Building Bazley's bound for ¹Σ⁺, ³Σ⁺ and ³Π in OLi⁹⁺ at R = 1.25 bohr

Two electrons move in the continuum around fixed nuclei: O and Li are a distance R apart, where R = 1.25. In atomic units Ĥ = h₁ + h₂ + 1/r₁₂, with h = −∇²/2 − 8/r_O − 3/r_Li. Energies omit the nuclear repulsion, 24/1.25 = 19.2. The point group is C∞v, of whose rotations about the z axis only multiples of 45° are used to sort the states. In each of the sectors ¹Σ⁺ (totally symmetric), ³Σ⁺ and ³Π (transforming like x), the levels are E₀ ≤ E₁ ≤ …, with each multiplet counted once. Which configurations carry the lower bound on E₀?

Bounds are rounded outwards (lower ones down, upper ones up). Gaps and percentages come from the printed numbers.

The states of h below −3.92 are counted by the eigenvalues above 1 of its Birman–Schwinger kernel. Expanding that in 1300 Sturmians, with a bound on the rest, shows that eigenvalue number 19 is at most 0.968, so there are only 18: 8×σ + 4×π + δ. Gaussian orbitals |i⟩ approximate those, and 3×π + 6×σ + δ more, marked °, allow for correlation. Bounds on their residuals prove h ≥ Σ eᵢ|i⟩⟨i| − 3.92(1 − P), where P projects on all 32. These are the main ones used below, with their radius about the centre of charge, their mean inverse distance from each kind of centre (which shows where they sit) and their e:

orbital | √⟨r²⟩ | ⟨1/r_O⟩ | ⟨1/r_Li⟩ | e
1σ | 0.402 | 8.00 | 0.80 | −34.409
2σ | 0.746 | 1.47 | 2.04 | −11.992
1π | 0.731 | 2.01 | 0.79 | −10.310
3σ | 0.943 | 2.05 | 0.62 | −9.831
4σ | 0.91 | 1.48 | 2.37 | −9.338
2π | 1.2 | 0.98 | 1.08 | −6.324
5σ | 1.4 | 0.89 | 0.85 | −5.691
3π | 1.6 | 0.95 | 0.55 | −5.109
6σ | 1.8 | 0.96 | 0.44 | −4.833
8σ | 1.9 | 0.68 | 0.96 | −4.414
4π | 1.6 | 0.74 | 0.82 | −4.048
5π° | 1.3 | 1.60 | 0.64 | −2.683
9σ° | 1.2 | 1.69 | 1.00 | −2.491
10σ° | 1.4 | 1.73 | 0.58 | −1.786
13σ° | 0.57 | 5.80 | 1.16 | 10.719
7π° | 0.54 | 5.57 | 0.79 | 14.854
14σ° | 0.53 | 11.92 | 0.78 | 22.902

Without repulsion a configuration has its bare energy, the sum of its e. A state with an electron outside P is only known to lie above −34.409 − 3.92 = −38.329, a ceiling on every bound from these orbitals. Bazley's projection restores part of the repulsion: by Cauchy–Schwarz, 1/r₁₂ is at least the operator that is (Q r₁₂ Q)⁻¹ on a set Q of configurations and 0 elsewhere, so that replacement lowers every level. A bound is set either by an eigenvalue of the matrix inside Q or by something left outside. Q starts from the lowest configuration. Each later step adds the lowest one outside if that holds the bound down, and otherwise the one that gains most at that step. The first few give a certificate: with their bare energies D on a diagonal and a rounded matrix M ≥ Q r₁₂ Q, completing squares in D + M⁻¹ − x leaves as many negative ones as there are eigenvalues below x. That is done with the exact M⁻¹ and shown rounded, without terms under 0.0005, and rounding M and x can leave it a little below the table's row for the same configurations. The conclusions use each table's last row, and not these short certificates.

¹Σ⁺ has 14·15/2 (σ⊗σ) + 7·8/2 (π⊗π) + 2·3/2 (δ⊗δ) = 136 configurations. From above, 64 correlated Gaussians give −63.9617, which leaves 4.8563 to recover from bare (1σ)².

added to Q | its bare energy | bound set by | E₀ ≥ | recovered
(1σ)² | −34.409 − 34.409 = −68.818 | Q's matrix | −65.161 | 75.3%
1σ 14σ° | −34.409 + 22.902 = −11.507 | Q's matrix | −65.077 | 77.0%
1σ 3σ | −34.409 − 9.831 = −44.240 | Q's matrix | −64.983 | 79.0%
1σ 10σ° | −34.409 − 1.786 = −36.195 | Q's matrix | −64.942 | 79.8%
1σ 6σ | −34.409 − 4.833 = −39.242 | Q's matrix | −64.872 | 81.3%
(7π°)² | 14.854 + 14.854 = 29.708 | Q's matrix | −64.844 | 81.8%
1σ 9σ° | −34.409 − 2.491 = −36.900 | Q's matrix | −64.821 | 82.3%
all 136 |  | Q's matrix | −64.336 | 92.3%

For the first three, with x = −64.992:

rows of M | rows of M⁻¹, to four decimals | diagonal of D + M⁻¹ − x
0.274  −0.045  −0.062 | 3.8408  0.6247  0.3914 | 0.0148
−0.045  0.313  −0.058 | 0.6247  3.3462  0.3321 | 56.8312
−0.062  −0.058  0.701 | 0.3914  0.3321  1.4886 | 22.2406

The quadratic form is about 56.831(v₂ + 0.011v₁ + 0.006v₃)² + 22.239(v₃ + 0.017v₁)² + 0.0012v₁². Outside Q nothing is below 1σ 2σ at −46.401, so E₀ ≥ −64.992, against the table's −64.983.

³Σ⁺ has 14·13/2 (σ⊗σ) + 7·6/2 (π⊗π) + 2·1/2 (δ⊗δ) = 113 configurations. From above, 256 correlated Gaussians give −45.1719, which leaves 1.2291 to recover from bare 1σ 2σ.

added to Q | its bare energy | bound set by | E₀ ≥ | recovered
1σ 2σ | −34.409 − 11.992 = −46.401 | Q's matrix | −45.326 | 87.5%
1σ 4σ | −34.409 − 9.338 = −43.747 | Q's matrix | −45.260 | 92.8%
1σ 5σ | −34.409 − 5.691 = −40.100 | Q's matrix | −45.247 | 93.9%
1σ 9σ° | −34.409 − 2.491 = −36.900 | Q's matrix | −45.234 | 94.9%
1σ 8σ | −34.409 − 4.414 = −38.823 | Q's matrix | −45.229 | 95.4%
2σ 3σ | −11.992 − 9.831 = −21.823 | Q's matrix | −45.226 | 95.6%
1σ 13σ° | −34.409 + 10.719 = −23.690 | Q's matrix | −45.223 | 95.8%
all 113 |  | Q's matrix | −45.190 | 98.5%

For the first three, with x = −45.249:

rows of M | rows of M⁻¹, to four decimals | diagonal of D + M⁻¹ − x
0.931  −0.302  −0.137 | 1.2005  0.3420  0.1049 | 0.0485
−0.302  1.049  0.036 | 0.3420  1.0515  0.0062 | 2.5535
−0.137  0.036  1.451 | 0.1049  0.0062  0.6989 | 5.8479

The quadratic form is about 5.848(v₃ + 0.018v₁ + 0.001v₂)² + 2.554(v₂ + 0.134v₁)² + 0.0008v₁². Outside Q nothing is below 1σ 3σ at −44.240, so E₀ ≥ −45.249, against the table's −45.247.

³Π has 14·7 (σ⊗π) + 7·2 (π⊗δ) = 112 configurations. From above, 128 correlated Gaussians give −42.9685, which leaves 1.7505 to recover from bare 1σ 1π.

added to Q | its bare energy | bound set by | E₀ ≥ | recovered
1σ 1π | −34.409 − 10.310 = −44.719 | Q's matrix | −43.221 | 85.6%
1σ 3π | −34.409 − 5.109 = −39.518 | Q's matrix | −43.182 | 87.8%
1σ 5π° | −34.409 − 2.683 = −37.092 | Q's matrix | −43.136 | 90.4%
1σ 2π | −34.409 − 6.324 = −40.733 | Q's matrix | −43.105 | 92.2%
1σ 7π° | −34.409 + 14.854 = −19.555 | Q's matrix | −43.085 | 93.3%
1π 3σ | −10.310 − 9.831 = −20.141 | Q's matrix | −43.078 | 93.7%
1σ 4π | −34.409 − 4.048 = −38.457 | Q's matrix | −43.071 | 94.1%
all 112 |  | Q's matrix | −42.993 | 98.6%

For the first three, with x = −43.138:

rows of M | rows of M⁻¹, to four decimals | diagonal of D + M⁻¹ − x
0.668  −0.168  −0.113 | 1.6048  0.2567  0.2556 | 0.0238
−0.168  1.400  −0.351 | 0.2567  0.8199  0.2983 | 4.4399
−0.113  −0.351  1.062 | 0.2556  0.2983  1.0674 | 7.1134

The quadratic form is about 7.113(v₃ + 0.036v₁ + 0.042v₂)² + 4.427(v₂ + 0.056v₁)² + 0.0009v₁². Outside Q nothing is below 1σ 2π at −40.733, so E₀ ≥ −43.138, against the table's −43.136.

Taking out of the full Q every configuration with an orbital of one symmetry lowers the bounds by:

orbitals | ¹Σ⁺ | ³Σ⁺ | ³Π
σ | 4.482 (to bare (1σ)²) | 1.211 (to bare 1σ 2σ) | 1.726 (to bare 1σ 1π)
π | 0.150 | 0.008 | 1.726 (to bare 1σ 1π)
δ | 0.002 | under 0.001 | 0.020

The full bounds took 7.7 s. In the vector that attains each (uncertified), the slack comes from the projected repulsion and from replacing h by e. Those two parts reach from the unrounded bound up to that vector's own true energy, and so need not add up to the gap to the Gaussians' upper bound. That gap is also given relative to the ionization energy (the ion's ground energy, from a separate trial function, less this level's upper bound: −34.402 + 63.961 = 29.559 for ¹Σ⁺, −34.402 + 45.171 = 10.769 for ³Σ⁺, −34.402 + 42.968 = 8.566 for ³Π).

sector | leading weights | true − projected repulsion | ⟨h₁ + h₂⟩ − bare | gap
¹Σ⁺ | (1σ)² 0.997, 1σ 3σ 0.00084 | 4.7567 − 4.3882 = 0.3685 | 0.0244 | 0.3743 (1.3%)
³Σ⁺ | 1σ 2σ 0.971, 1σ 4σ 0.026, 1σ 3σ 0.00094 | 1.1345 − 1.1297 = 0.0048 | 0.0152 | 0.0181 (0.17%)
³Π | 1σ 1π 0.987, 1σ 2π 0.0052, 1σ 3π 0.0047 | 1.6689 − 1.6541 = 0.0148 | 0.0164 | 0.0245 (0.29%)